Casimir inequalities for the spin-(1, 3/2, 3/2) Heisenberg double sawtooth chain

Each cell n ∈ ℤ has spins aₙ, bₙ and cₙ of lengths 1, 3/2 and 3/2 (ħ = 1), and

H = Σₙ [4 (aₙ·bₙ + aₙ·cₙ + bₙ·aₙ₊₁ + cₙ·aₙ₊₁) + aₙ·aₙ₊₁].

Bound the ground-state energy per cell, e, in exact rationals by adding angular momenta.

Bounds and percentage ranges are rounded outwards (lower ends down, upper ends up), but a fraction's decimal after ≈ is rounded to the nearest. The gap and percentages come from the printed bounds.

Averaged over n, let x = ⟨aₙ·bₙ + aₙ·cₙ + bₙ·aₙ₊₁ + cₙ·aₙ₊₁⟩/4 and y = ⟨aₙ·aₙ₊₁⟩, so that e = 16x + y. A block here is two groups of spins, with one coupling inside each and one between them. The pairs in a group of total length A add up to [A(A + 1) − Σs(s + 1)]/2, and groups of lengths A ≥ B have a scalar product in [−B(A + 1), AB]. A block's lowest level, averaged over its images under the lattice's symmetries, is a linear inequality on the means, and a linear program combines these.

Single bonds give x ≥ −5/2 and y ≥ −2, so e ≥ −40 − 2 = −42.

Blocks of three spins:
- a₁·(b₁ + c₁) ≥ −1×(3 + 1), so x ≥ −2 (the last optimum had −5/2).
- (a₁ + b₁ + a₂)² ≥ 3/4 (spin ½ or more) puts its three pairs' sum at or above (3/4 − 2×2 − 15/4)/2, so 2x + y ≥ −7/2 (was −7).
Then e = 14x + (2x + y) ≥ −28 − 7/2 = −63/2 = −31.5. An optimal point is x = −2, y = 1/2.

Blocks of four spins:
- a₂·(b₁ + c₁ + b₂) ≥ −1×(9/2 + 1), so x ≥ −11/6 (was −2).
- With a₁ + a₂ of length 0, 1 or 2, (a₁ + a₂)·(b₁ + c₁) + 2 a₁·a₂ is at least 0 − 4 = −4, −4 − 2 = −6 or −8 + 2 = −6, so 2x + y ≥ −3 (was −7/2).
Then e = 14x + (2x + y) ≥ −77/3 − 3 = −86/3 ≈ −28.6667. An optimal point is x = −11/6, y = 2/3.

Blocks of five spins:
- a₂·(b₁ + c₁ + b₂ + c₂) ≥ −1×(6 + 1), so x ≥ −7/4 (was −11/6).
Then e = 14x + (2x + y) ≥ −49/2 − 3 = −55/2 = −27.5. An optimal point is x = −7/4, y = 1/2. Such blocks of six gain nothing in x and y alone.

Bring in the uncoupled p = ⟨bₙ·cₙ⟩, q = ⟨bₙ·cₙ₊₁ + cₙ·bₙ₊₁⟩/2, r = ⟨bₙ·bₙ₊₁ + cₙ·cₙ₊₁⟩/2 and t = ⟨aₙ·bₙ₊₁ + aₙ·cₙ₊₁ + bₙ·aₙ₊₂ + cₙ·aₙ₊₂⟩/4, which must cancel in the end:
- With a₁ + b₁ + c₁ + b₂ + c₂ of length 0, 1, 2, 3, 4, 5, 6 or 7, 6 a₂·(a₁ + b₁ + c₁ + b₂ + c₂) + a₁·b₁ + a₁·c₁ + a₁·b₂ + a₁·c₂ + b₁·c₁ + b₁·b₂ + b₁·c₂ + c₁·b₂ + c₁·c₂ + b₂·c₂ is at least −17/2, −39/2, −47/2, −53/2, −57/2, −59/2, −59/2 or −57/2, so 13x + 3y + p + q + r + t ≥ −59/4.
- With a₁ + b₁ + c₁ of length 0, 1, 2, 3 or 4, −2 b₂·(a₁ + b₁ + c₁) + a₁·b₁ + a₁·c₁ + b₁·c₁ is at least −19/4, −27/4, −31/4, −31/4 or −27/4, so 2x + p − 2q − 2r − 2t ≥ −31/4.
- b₁·c₁ ≤ 3/2×3/2, so p ≤ 9/4.
Then e = (34/3)x + (1/3)(13x + 3y + p + q + r + t) + (1/6)(2x + p − 2q − 2r − 2t) − (1/2)p ≥ −119/6 − 59/12 − 31/24 − 9/8 = −163/6 ≈ −27.1667. An optimal point is x = −7/4, y = 5/6, p = 9/4, q = 9/4, r = 9/4, t = −5/4.

All two-group blocks of up to six among seven consecutive spins (ordered a₁, b₁, c₁, a₂, …), with 9 unknowns, give e ≥ −1463/54 ≈ −27.0926 from 8 inequalities, a separate certificate that is not printed. The uncoupled p, q, r and t were picked with hindsight, by trying subsets of the means in this program's certificate.

From above, take products of blocks in which two groups at full length are coupled to their least total spin. The projection theorem gives the moments, and a bond between blocks has their product. Periods of 1, 2 and 3 cells were searched.
- Single spins, repeated every cell: point a₁ up and b₁, c₁ down. Then x = −3/2 and y = 1, so e ≤ −23.
- Pairs: nothing lower was found.
- Up to five spins, repeated every two cells: couple b₁ + c₁ + b₂ + c₂ (spin 6) with a₂ to total spin 5, pointing down, so that, for example, ⟨b₁·a₂⟩ = −7/4, ⟨bᶻ₁⟩ = −35/24 and ⟨aᶻ₂⟩ = 5/6; point a₁ up. Then x = (−4×35/24 − 4×7/4)/8 = −77/48 and y = 5/6, so e ≤ −149/6 ≈ −24.8333.

Numerically, locally translation-invariant density matrices on 6 spins certify e ≥ −27.035 (0.5 s for the best cluster tried), and a matrix-product state of bond dimension 32 certifies e ≤ −26.835 (1 s). The gap between the rational bounds −1463/54 (from all two-group blocks) and −149/6 is 2.26, about 8.4% of |e| ≈ 26.835. By the numerical bounds, the rational lower bound's own error is 2 to 12% of that gap.

The matrix-product state has x = −1.731, y = 0.862, p = 2.250, q = 2.143, r = 2.143 and t = −1.237 (uncertified). Its excess over −163/6, which includes its own error, is the sum of each inequality's slack times its multiplier:

inequality | slack | multiplier | product
x ≥ −7/4 | 0.019 | 34/3 | 0.215
13x + 3y + p + q + r + t ≥ −59/4 | 0.132 | 1/3 | 0.044
2x + p − 2q − 2r − 2t ≥ −31/4 | 0.440 | 1/6 | 0.073
p ≤ 9/4 | 0.000 | 1/2 | 0.000

These products, from the rounded means, add up to 0.332.

With coupling J on the y bonds, e = 16x + Jy. Keep to coupled pairs. Other blocks then matter too:
- With a₁ + a₂ of length 0, 1 or 2, (a₁ + a₂)·(b₁ + c₁) + 4 a₁·a₂ is at least 0 − 8 = −8, −4 − 4 = −8 or −8 + 4 = −4, so x + y ≥ −2.

J | optimal x, y | e ≥
0 to 8 | −7/4, 1/2 | −28 + (1/2)J
8 to 16 | −1, −1 | −16 − J